Ising model on the AlB₂-type lattice, with J₁, J₂, J₃′ and h

The infinite AlB₂-type lattice consists of the integer points (x, y, z) with z even and x − y divisible by 3 (type A), or z odd and x − y not divisible by 3 (type B), with metric R² = 2x² + 2xy + 2y² + z². Each site has a spin σ = ±1, and H = Σ J σᵢσⱼ − Σ h σᵢ, counting each pair once, with couplings labelled by symmetry class.

class | R² | example | pairs per site
1 | 2 | (1,0,1) to (0,1,1), B–B | 1
2 | 3 | (0,0,0) to (1,0,1), A–B | 4
3′ | 4 | (0,0,0) to (0,0,2), A–A | 1/3

Bound the ground-state energy per site, E₀, for (J₁, J₂, J₃′, h) = (3, 3, 2, 1), (4, 2, 2, 25), (4, −1, 1, 1) and (3, 1, −1, 1).

With spatial averages M = ⟨σ⟩ and C = ⟨σᵢσⱼ⟩, the energy per site is E = J₁C₁ + 4J₂C₂ + (1/3)J₃′C₃′ − (1/3)hM_A − (2/3)hM_B. An inequality that holds in every state of a small cluster can be averaged over all the cluster's symmetry images. That makes it a linear constraint on these moments in any configuration, periodic or not. Below, a, b, c, … are the values on a cluster's sites, in order, and brackets give the classes of their pairs. Each step adds a constraint that the last optimum violates, and minimizes E again. The steps were picked from a wider search, with the final certificate known.

For (3, 3, 2, 1), E = −(1/3)M_A − (2/3)M_B + 3C₁ + 12C₂ + (2/3)C₃′. Term by term, E ≥ −50/3 at the moments (M_A, M_B, C₁, C₂, C₃′) = (1, 1, −1, −1, −1).
On the pair a (0,0,0), b (1,0,1) [types AB; in class 2], L₁ = ⟨(1−a)(1−b)⟩ = 1 − M_A − M_B + C₂ ≥ 0. It was −2 at the last optimum; now linear programming gives E ≥ −16 at (−1, 1, −1, −1, −1).
On (1,0,1), (0,1,1) [types BB; in class 1], L₂ = ⟨(1−a)(1−b)⟩ = 1 − 2M_B + C₁ ≥ 0. It was −2; now E ≥ −47/3 at (0, 0, −1, −1, −1).
On the triangle a (0,0,0), b (1,0,1), c (0,1,1) [types ABB; bc in class 1; ab, ac in 2], ⟨(a+b+c)²⟩ = 3 + 2C₁ + 4C₂ ≥ 1, as the sum is odd, so L₃ = 1 + C₁ + 2C₂ ≥ 0. It was −2; now E ≥ −10 at (−1, 1, 1, −1, −1).
On (0,0,0), (1,0,1), (0,0,2) [types ABA; ab, bc in 2; ac in 3′], (a+b+c)² ≥ 1 gives L₄ = 1 + 2C₂ + C₃′ ≥ 0. It was −2; now E ≥ −26/3 at (−1, 1, 1, −1, 1).
The certificate is E + 26/3 = (1/3)L₁ + (1/6)L₂ + (17/6)L₃ + (2/3)L₄ + (14/3)(1 + C₂), in which no term is negative. From above, a search of periodic cells suggests σ = −1 on type A and σ = +1 on type B. Per cell 0 of 3, 12 of 12 and 0 of 1 pairs are antiparallel, which matches the optimum, so E₀ = −26/3.
Relative to the ordering energy (a uniformly random configuration’s energy minus this one’s), 26/3, the gap went 92%, 85%, 81%, 15%, 0, and dropping one constraint reopens it to 7.7% (L₁), 65% (L₃) or 15% (L₄). Dropping just L₂ costs nothing. For general couplings the multipliers are h/3 on L₁, h/6 on L₂, (6J₁ − h)/6 on L₃, J₃′/3 on L₄ and (12J₂ − 6J₁ − 2J₃′)/3 on (1 + C₂). Varying h alone, the proof holds for 0 ≤ h ≤ 18.

For (4, 2, 2, 25), E = −(25/3)M_A − (50/3)M_B + 4C₁ + 8C₂ + (2/3)C₃′. With L₁ to L₄, E ≥ −41/3 at (1, 1, 1, 1, −1).
On (0,0,0), (0,0,2) [types AA; in class 3′], L₅ = ⟨(1−a)(1−b)⟩ = 1 − 2M_A + C₃′ ≥ 0. It was −2; now E ≥ −40/3 at (0, 1, 1, 0, −1).
The certificate is E + 40/3 = 8L₁ + 4L₂ + (1/6)L₅ + (2/3)(1 − M_B) + (1/2)(1 + C₃′). Take σ = −1 only where z ≡ 0 mod 4 (6-site cell). Per cell 0 of 6, 12 of 24 and 2 of 2 pairs are antiparallel, which matches the optimum, so E₀ = −40/3.
Relative to the ordering energy, 40/3, the gap went 2.5%, 0, and dropping one constraint reopens it to 113% (L₁), 60% (L₂) or 2.5% (L₅). The simpler choice of σ = +1 everywhere has moments (1, 1, 1, 1, 1), so the certificate's nonzero term is 1 + C₃′ = 2, and it lies (1/2)·2 = 1 above the lower bound.

For (4, −1, 1, 1), E = −(1/3)M_A − (2/3)M_B + 4C₁ − 4C₂ + (1/3)C₃′. With L₁ to L₅, E ≥ −25/3 at (0, 0, −1, 1, −1).
On the sites of L₃, (b+c−a)² ≥ 1 gives L₆ = 1 + C₁ − 2C₂ ≥ 0. It was −2; now E ≥ −13/3 at (0, 0, −1, 0, −1).
The certificate is E + 13/3 = (1/3)L₂ + (1/6)L₅ + 2L₆ + (5/3)(1 + C₁) + (1/6)(1 + C₃′). Take σ = −1 only where 4x − 4y + 3z ≡ 0, 5, 7 mod 12 (6-site cell). Per cell 6 of 6, 12 of 24 and 2 of 2 pairs are antiparallel, which matches the optimum, so E₀ = −13/3.
Relative to the ordering energy, 13/3, the gap went 92%, 0, and dropping one constraint reopens it to 15% (L₂), 7.7% (L₅) or 92% (L₆). As M_A = −(1/2)L₅ + (1/2)(1 + C₃′), any configuration within ε of E₀ has −3ε ≤ M_A ≤ 3ε.

For (3, 1, −1, 1), E = −(1/3)M_A − (2/3)M_B + 3C₁ + 4C₂ − (1/3)C₃′. With L₁ to L₆, E ≥ −11/3 at (1, 0, −1, 0, 1).
The certificate is E + 11/3 = (1/3)L₁ + (1/6)L₂ + (11/6)L₃ + (1 + C₁) + (1/3)(1 − C₃′). Take σ = −1 only where x − y ≡ 2 mod 3 (3-site cell). Per cell 3 of 3, 6 of 12 and 0 of 1 pairs are antiparallel, which matches the optimum, so E₀ = −11/3.
Relative to the ordering energy, 11/3, dropping one constraint reopens the gap to 9.1% (L₂) or 100% (L₃). Dropping just L₁ costs nothing. For general couplings the multipliers are h/3 on L₁, h/6 on L₂, (12J₂ − h)/6 on L₃, J₁ − 2J₂ on (1 + C₁) and −J₃′/3 on (1 − C₃′). Varying J₂ alone, the proof holds for 1/12 ≤ J₂ ≤ 3/2. Above 3/2 the structure is beaten by σ = −1 on type A and σ = +1 on type B, with moments (−1, 1, 1, −1, 1).

The searches whose results were kept took 0.4 s.